The quadrupole moment Θ_xx of ScO₂⁻ from energy bounds alone

ScO₂⁻ lies in the yz plane, with z pointing from Sc along the bisector of its two equal bonds. It has Sc–O = 1.79 Å and ∠OScO = 127°. Ĥ is the Coulomb Hamiltonian of 8 electrons (30 more are frozen) in 9 orbitals: 1a₂² 9a₁² 3b₁² 6b₂² of Hartree–Fock (RHF) in def2-TZVP, and the lowest 5 of the 6 virtual combinations closest to the MINAO space. Its rounded integrals define a finite-basis problem, not the continuum one. Energies are in mEh, with totals counted from E(RHF) = −909.550 Eh. The Fock levels are 1a₂ −166 (80% on O), 9a₁ −149 (93% on O), 3b₁ −147 (95% on O), 6b₂ −134 (98% on O), 10a₁ 233 (97% on Sc), 4b₁ 402 (95% on Sc), 11a₁ 405 (95% on Sc), 2a₂ 486 (80% on Sc) and 7b₂ 529 (77% on Sc). Percentages are uncertified weights of orbitals on sets of like atoms and, below, of vectors in excitations i → a of the RHF determinant (only the largest are listed).

ψ is the lowest of 1368 ¹A₁ states (in C₂v), and A is the quadrupole moment Θ_xx, ½Σq(3x² − r²) over all charges q, about the centre of nuclear charge (in ea₀²). Operators are projected on these states. Enclose ⟨A⟩ in ψ from the concavity of the lowest energy of Ĥ + λA, using a sharp floor under the second level and these trial states, found anew at each λ in fixed orbitals: configuration interaction with at most a given number of unpaired electrons, the seniority. Bounds are rounded outwards. Widths are taken from the printed bounds; other table entries, intermediate steps and diagnostics use unrounded values.

As exceptions, the worked example's bounds on ⟨A⟩, its δ, each λ* and ratios quoted in the text come from the printed numbers. The Ritz bound U is rounded up, and Temple's L down.

Shell by shell, RHF gives −20.554 (nuclei and frozen electrons) + 2×2.900 (1a₂) + 2×5.259 (9a₁) + 2×2.899 (3b₁) + 2×5.493 (6b₂) ≈ 12.55. A's spectrum lies between A₋ = −26.5 and A₊ = 16.7. With ψ as a trial state, the lowest ¹A₁ level of Ĥ + λ(A − 12.5) obeys E₀(λ) ≤ E₀(0) + λ(⟨A⟩ − 12.5). So ⟨A⟩ is enclosed by a Ritz bound U ≥ E₀(0) and Temple's L = E − σ²/(β − E) ≤ E₀(±λ), where E and σ are a trial state's mean energy and spread. β is the second level (at λ = 0, 93% 9a₁ → 10a₁) rounded down, and is proved by an untimed Cholesky factorization after lifting the lowest state. λ is in mEh per ea₀².

Seniority 2 (336 functions) has U = −8.3. At λ = 50, L = −420.07 − 127.61²/(−351 + 420.07) ≈ −655.9, so ⟨A⟩ ≥ 12.5 + (−655.9 + 8.3)/50 ≈ −1. At λ = −50, L = −62.07 − 81.905²/(232 + 62.07) ≈ −84.9, so ⟨A⟩ ≤ 12.5 + (−8.3 + 84.9)/50 ≈ 15.
λ | E | σ | β | L | ⟨A⟩
−100 | −175.2 | 175 | 231 | −250.3 | ≤ 15
−50 | −62.1 | 81.9 | 232 | −84.9 | ≤ 15
−20 | −17.3 | 91.0 | 210 | −53.8 | ≤ 15
−10 | −10.0 | 105 | 183 | −66.9 | ≤ 19
0 | −8.3 | 119 | 127 | −113.0 | –
10 | −13.4 | 131 | 53 | −271.7 | ≥ −14
20 | −29.1 | 133 | −29 | −313955.1 | ≥ −15685
50 | −420.1 | 128 | −351 | −655.9 | ≥ −1
100 | −1350.2 | 140 | −1277 | −1618.2 | ≥ −4

Summed over excited states, the uncertified curvature −E₀″(0) is χ = 2×0.548²/151 (93% 9a₁ → 10a₁) + 2×0.673²/233 (63% 3b₁ → 4b₁) + 2×0.985²/262 (54% 9a₁ → 11a₁) + 2×2.93²/400 (74% 1a₂ → 2a₂) + … ≈ 0.0640. If the uncertainty δ = U − L(0) = 104.7 and χ stayed constant, ±λ would give a width of 2δ/λ + χλ, which is least, 7.3, at λ* = √(209.4/0.0640) ≈ 57. At the two best λ, though, E − L is 240 and 23. Of the actual 16, rounding aside, about 63% comes from curvature, 33% from the errors of L and the rest from the error of U. Upper bounds E cannot replace L: doing so at λ = ±5 would claim [12.18, 12.52], and miss the true 11.99.

For each trial space, trying round λ in a range set by λ*, the excitation gap and A's spread, and with the width in units of 0.559, the distance from RHF's 12.547 to the uncertified true 11.988:
trial | dimension | ms each | δ | λ* | best λ tried | lower | upper | width
RHF | 1 | <0.1 | 180 | 75 | 10, −50 | A₋ | A₊ | 77
seniority 0 | 126 | 0.8 | 100 | 56 | 10, −50 | −14 | 17 | 55
seniority 2 | 336 | 5 | 100 | 57 | ±50 | −1 | 15 | 29
seniority 4 | 1056 | 150 | 3.2 | 10 | ±10 | 11.1 | 12.6 | 2.7
seniority 6 | 1326 | 270 | 0.15 | 2.2 | ±2 | 11.83 | 12.12 | 0.52

From seniority 2 to seniority 6, δ shrinks 670-fold and the width 55-fold. The RHF value, 12.547, is first excluded by seniority 6, and that proves that correlation in this space lowers ⟨A⟩ by 0.42 to 0.72 ea₀². ⟨A⟩ is positive, as seniority 4 is the first to prove. Of the uncertified shift, −0.559, changes of occupation (chiefly 1a₂ −0.020, 9a₁ −0.018, 3b₁ −0.018, 2a₂ +0.027 and 7b₂ +0.012) supply −0.175. The other −0.384 is off-diagonal, A_pq times the density matrix, with its largest terms from 1a₂–2a₂ (2×2.03×(−0.0563) ≈ −0.23), 3b₁–4b₁ (2×1.18×(−0.0539) ≈ −0.13) and 9a₁–11a₁ (2×0.962×(−0.0226) ≈ −0.043).

Varying Sc–O, with new orbitals, seniority 6 gives:
Sc–O | RHF value | β − U | δ | λ | lower | upper
1.60 Å | 10.7 | 174 | 0.097 | ±2 | 10.21 | 10.39
1.79 Å | 12.55 | 151 | 0.15 | ±2 | 11.83 | 12.12
2.00 Å | 14.85 | 107 | 0.39 | ±2 | 13.53 | 14.17
2.10 Å | 16.02 | 90 | 0.45 | ±2 | 14.40 | 15.17

So ⟨A⟩ rises at each step from 1.60 Å to 2.10 Å.